Cutting a C₂₀H₁₄ hydrocarbon with four hexagons into fragments: lower bounds in the Hubbard model

The molecule is C₂₀H₁₄, with the SMILES C=CC1=C2C(=C)C3=CC=CC=C3C3=CC=CC(=C23)C=C1. Its 20 carbons, numbered in that order, have one π orbital each, and the 23 bonds are 1–2–3–4–5–6, 7–8–…–18, 19–20, 3–20, 4–18, 5–7, 7–12, 13–18 and 17–19. The Hamiltonian is H = −t Σ hᵢⱼ + U Σ nᵢ↑nᵢ↓, where hᵢⱼ = Σσ (c†ᵢσ cⱼσ + h.c.) hops along a bond. Here t = 1 and U = 4, so energies are in units of t.

We bound E₀, the lowest energy of this finite lattice model with 20 π electrons, using interacting pieces of at most six atoms.

Bounds are rounded outwards (lower ones down, upper ones up, after a tiny safety margin that can shift even round values), unless marked “about”. Gaps and percentages come from the printed numbers.

From above, the best determinant found, which breaks spin symmetry with |n↑ − n↓| up to 0.88, gives −10.576 and a matrix-product state of bond dimension 300 gives E₀ ≤ −12.895, with a hopping energy of −22.0. For a lower bound, put xᵢ = nᵢ − 1 and qᵢ = xᵢ²/2. Since Σxᵢ = 0, the on-site terms equal 4Σqᵢ. If H is cut into pieces, E₀ is at least the sum of their lowest eigenvalues, each taken over all electron numbers N and spins S (Anderson's bound).

Start with the bonds. Each term is shared equally among those of the 23 pieces that contain it. Like pieces share a row.

piece | how many | N, S | energy ≥
−h₁₂ + 4q₁ + 2q₂ | 1 | 2, 0 | −1.0001
−h₂₃ + 2q₂ + (4/3)q₃ | 7 | 2, 0 | −1.3334
−h₃₄ + (4/3)(q₃ + q₄) | 8 | 2, 0 | −1.4416
−h₅₆ + (4/3)q₅ + 4q₆ | 1 | 2, 0 | −1.0704
−h₈₉ + 2(q₈ + q₉) | 6 | 2, 0 | −1.2361

So E₀ ≥ −1.0001 − 7×1.3334 − 8×1.4416 − 1.0704 − 6×1.2361 = −30.3537. The pieces' ground states disagree: ⟨q₅⟩ is 0.111 in {5, 6} but 0.171 in {5, 7} (the trial state has 0.121). Moving a little of a term to the piece where it contributes the higher energy raises the sum.

The next table tunes the shares, then adds a free-electron piece that spans the whole graph (its minimum is −Σ|one-electron levels|), and then lets overlapping pieces trade terms Sᵢ·Sⱼ, xᵢxⱼ and longer hops that cancel in the sum. A piece that lies inside a larger one is dropped. A linking piece is a bond that those rings miss, with its neighbours if that makes at most six.

pieces | how many | atoms in each | equal | tuned | free piece | trades | gap/hopping energy | seconds
bonds | 23 | 2 | −30.36 | −30.16 | −22.54 | −22.54 | 44% | 5.1
stars (an atom and its neighbours) | 18 | 3–4 | −17.84 | −15.53 | −15.53 | −15.44 | 12% | 7.3
connected triples | 34 | 3 | −20.10 | −18.26 | −17.69 | −17.64 | 22% | 18
hexagons with linking pieces | 6 | 4–6 | −16.22 | −15.74 | −15.62 | −15.47 | 12% | 16
connected sets of four | 60 | 4 | −20.04 | −15.21 | −15.21 | −14.80 | 8.7% | 140
bonds with all their neighbours | 21 | 4–6 | −17.62 | −14.80 | −14.80 | −14.30 | 6.4% | 95

For the bonds with all their neighbours, the three steps remove 60%, 0% and 11% of the equal shares' gap. The stars end above the hexagons with linking pieces, although the latter have up to six atoms. Without the free piece, the tuned bonds do worse than simply dropping U, which gives about −27.41.

Here is a whole certificate on the stars, with the shares from the column “tuned” rounded. A piece's slack is its mean in the trial state less its bound.

piece | copies | N, S | energy ≥ | slack
−h₁₂ − 0.6h₂₃ + 4(q₁ + q₂) − 0.1q₃ | 1 | 3, 1/2 | −1.080 | 0.037
−0.4h₂₃ − 0.5h₃₄ − 0.6h₃,₂₀ + 4.1q₃ + 0.4q₂₀ | 1 | tie, 3 to 5 electrons | −0.954 | 0.207
−0.5(h₃₄ + h₄,₁₈) − 0.4h₄₅ + 0.1(q₃ + q₁₈) + 3.9q₄ | 1 | 4, 1 | −0.895 | 0.213
−0.4h₃,₂₀ − 0.5h₁₉,₂₀ − 0.1q₃ + 0.8q₁₉ + 3q₂₀ | 1 | 3, 1/2 | −0.641 | 0.106
−0.6h₄₅ − h₅₆ − 0.5h₅₇ + 4(q₅ + q₆) | 1 | tie, 3 to 5 electrons | −1.282 | 0.104
−0.5(h₄,₁₈ + h₁₃,₁₈ + h₁₇,₁₈) + 0.1q₄ + 4q₁₈ | 1 | tie, 3 to 5 electrons | −0.988 | 0.206
−0.5(h₅₇ + h₇,₁₂) − 0.7h₇₈ + 4.1q₇ + 0.7q₈ | 1 | tie, 3 to 5 electrons | −1.119 | 0.222
−0.3h₇₈ − 0.4h₈₉ − 0.1q₇ + 2.5q₈ + 0.5q₉ | 1 | 2, 0 or 4, 0 | −0.505 | 0.098
−0.5(h₇,₁₂ + h₁₂,₁₃) − 0.7h₁₁,₁₂ + 0.7q₁₁ + 4.1q₁₂ | 1 | tie, 3 to 5 electrons | −1.119 | 0.221
−0.6h₈₉ − 0.5h₉,₁₀ + 0.8q₈ + 3.7q₉ − 0.2q₁₀ | 1 | 2, 0 or 4, 0 | −0.814 | 0.134
−0.5h₉,₁₀ − 0.6h₁₀,₁₁ − 0.2q₉ + 3.7q₁₀ + 0.9q₁₁ | 1 | 2, 0 or 4, 0 | −0.800 | 0.131
−0.4h₁₀,₁₁ − 0.3h₁₁,₁₂ + 0.5q₁₀ + 2.4q₁₁ − 0.1q₁₂ | 1 | 2, 0 or 4, 0 | −0.516 | 0.098
−0.5(h₁₂,₁₃ + h₁₃,₁₈) − 0.7h₁₃,₁₄ + 4.1q₁₃ + 0.8q₁₄ | 1 | tie, 3 to 5 electrons | −1.108 | 0.216
−0.3h₁₃,₁₄ − 0.4h₁₄,₁₅ − 0.1q₁₃ + 2.7q₁₄ + 0.3q₁₅ | 1 | 2, 0 or 4, 0 | −0.513 | 0.121
−0.6(h₁₄,₁₅ + h₁₅,₁₆) + 0.5q₁₄ + 3.4q₁₅ + 0.8q₁₆ | 1 | 3, 1/2 | −0.886 | 0.145
−0.4h₁₅,₁₆ − 0.3h₁₆,₁₇ + 0.3q₁₅ + 2.5q₁₆ − 0.1q₁₇ | 1 | 2, 0 or 4, 0 | −0.535 | 0.110
−0.7h₁₆,₁₇ − 0.5h₁₇,₁₈ − 0.6h₁₇,₁₉ + 0.7q₁₆ + 4.2q₁₇ − 0.1q₁₈ + 0.3q₁₉ | 1 | 3, 1/2 or 5, 1/2 | −1.187 | 0.231
−0.4h₁₇,₁₉ − 0.5h₁₉,₂₀ − 0.1q₁₇ + 2.9q₁₉ + 0.6q₂₀ | 1 | 3, 1/2 | −0.675 | 0.121

So E₀ ≥ −1.080 − 0.954 − 0.895 − 0.641 − 1.282 − 0.988 − 1.119 − 0.505 − 1.119 − 0.814 − 0.800 − 0.516 − 1.108 − 0.513 − 0.886 − 0.535 − 1.187 − 0.675 = −15.617. The slacks add up to 2.721, which is this certificate's gap up to rounding, and 8% of that lies in the piece on {16, 17, 18, 19}. The best entry in the table of all the cuts gives −14.30 ≤ E₀ ≤ −12.895.